Ternary alloy on the triangular lattice: how to share the energy among clusters

The infinite triangular lattice consists of the integer points (x, y), with metric R² = x² + xy + y². Each site holds an atom X, Y or Z. An X or Y has the energy −μ, and a pair of them has V, labelled by its symmetry class and species. Z has no energy.

class | R² | example | pairs per site
1 | 1 | (0,0) to (1,0) | 3

Bound the ground-state energy per site, E₀, for (V₁_XX, V₁_YY, V₁_XY, μ_X, μ_Y) = (5, 5, −2, 2, 7), (4, −1, −2, 1, 4) and (5, 2, 5, 10, 10).

With θ and P the fractions of sites and of ordered pairs that hold those species, the energy per site is E = 3V₁_XX P₁_XX + 3V₁_YY P₁_YY + 6V₁_XY P₁_XY − μ_X θ_X − μ_Y θ_Y. If a cluster's energy ε averages to E over its symmetry images, then E₀ ≥ min ε. Equal shares divide each coefficient by the number of such terms in the cluster. Optimized shares, from a linear program, move weight between terms that are congruent under the lattice's symmetries. Consistent marginals also allow differences of congruent products that are not in H, which average to zero too. Every bound is checked exactly on all states. The clusters need not be nested, and a site's letter also stands for its value.

sites | cluster | terms in θ_X, θ_Y, P₁_XX, P₁_YY, P₁_XY | states up to symmetry
3 | a (0,0), b (1,0), c (0,1) | 3, 3, 3, 3, 6 | 10
4 | a (0,0), b (1,0), c (0,1), d (1,1) | 4, 4, 5, 5, 10 | 36
6 | a (1,0), b (2,0), c (0,1), d (2,1), e (0,2), f (1,2) | 6, 6, 6, 6, 12 | 92
7 | a (1,0), b (2,0), c (0,1), d (1,1), e (2,1), f (0,2), g (1,2) | 7, 7, 12, 12, 24 | 276

The 3-site cluster can be checked by hand. The table below lists its states up to symmetry, with their sums of the terms in θ_X, θ_Y, P₁_XX, P₁_YY, P₁_XY, and their energies.
For (5, 5, −2, 2, 7), equal shares for (θ_X, θ_Y, P₁_XX, P₁_YY, P₁_XY) are (−2/3, −7/3, 5, 5, −2), which gives ε₁ ≥ −5.
For (4, −1, −2, 1, 4), equal shares are (−1/3, −4/3, 4, −1, −2), which gives ε₂ ≥ −8.
For (5, 2, 5, 10, 10), equal shares are (−10/3, −10/3, 5, 2, 5), which gives ε₃ ≥ −14/3.

abc | sums of its terms | 3ε₁ | 3ε₂ | 3ε₃
ZZZ | 0, 0, 0, 0, 0 | 0 | 0 | 0
ZZX | 1, 0, 0, 0, 0 | −2 | −1 | −10
ZZY | 0, 1, 0, 0, 0 | −7 | −4 | −10
ZXX | 2, 0, 1, 0, 0 | 11 | 10 | −5
ZXY | 1, 1, 0, 0, 1 | −15 | −11 | −5
ZYY | 0, 2, 0, 1, 0 | 1 | −11 | −14
XXX | 3, 0, 3, 0, 0 | 39 | 33 | 15
XXY | 2, 1, 1, 0, 2 | −8 | −6 | 15
XYY | 1, 2, 0, 1, 2 | −13 | −24 | 6
YYY | 0, 3, 0, 3, 0 | 24 | −21 | −12

For (5, 5, −2, 2, 7), take species Y where x − y ≡ 0 mod 3; species X for 2; otherwise species Z (3-site √3×√3 cell). Its moments (θ_X, θ_Y, P₁_XX, P₁_YY, P₁_XY) are (1/3, 1/3, 0, 0, 1/6), so E₀ ≤ −5. The table gives a lowest state of each cluster under equal shares, and its lower bounds. Gaps, in brackets, are relative to the ordering energy (a uniformly random configuration’s energy minus this one’s), −1 + 5 = 4. Consistent marginals gain nothing over optimized shares on these clusters. An entry “same” repeats the bound to its left.

sites | lowest state | equal | optimized
3 | ZXY | −5 | same
4 | YZXY | −32/5 (35%) | −5
6 | XYYXXY | −21/2 (138%) | same
7 | XYYZXXY | −48/7 (46%) | −5

So E₀ = −5. On 4 sites equal shares pick YZXY, which, averaged over the cluster's symmetries, gives ⟨bʸcˣ⟩ = 0 but ⟨aʸbˣ⟩ = 1/2 (aˣ is 1 if a holds X, and otherwise 0), although these are congruent.

For (4, −1, −2, 1, 4), take species X where x − y ≡ 0 mod 3; otherwise species Y (3-site √3×√3 cell). Its moments are (1/3, 2/3, 0, 1/3, 1/3), so E₀ ≤ −8. Gaps, in brackets, are relative to the ordering energy, −2 + 8 = 6. Consistent marginals gain nothing over optimized shares on these clusters.

sites | lowest state | equal | optimized
3 | XYY | −8 | same
4 | YXYY | −161/20 (0.83%) | −8
6 | XYYXXY | −17/2 (8.3%) | same
7 | YYYXYYY | −113/14 (1.2%) | −8

So E₀ = −8. On 4 sites equal shares pick YXYY, which gives ⟨bʸ⟩ = 1/2 but ⟨aʸ⟩ = 1.

For (5, 2, 5, 10, 10), take species Z where x − y ≡ 0 mod 3; otherwise species Y (3-site √3×√3 cell). Its moments are (0, 2/3, 0, 1/3, 0), so E₀ ≤ −14/3. Gaps, in brackets, are relative to the ordering energy, −1 + 14/3 = 11/3. Consistent marginals gain nothing over optimized shares on these clusters.

sites | lowest state | equal | optimized
3 | ZYY | −14/3 | same
4 | YZYY | −51/10 (12%) | −14/3
6 | ZXXZZX | −5 (9.1%) | same
7 | YYYZYYY | −39/7 (25%) | −14/3

So E₀ = −14/3.

The linear programs for the two largest clusters took 0.04 s on 6 sites and 0.1 s on 7 sites.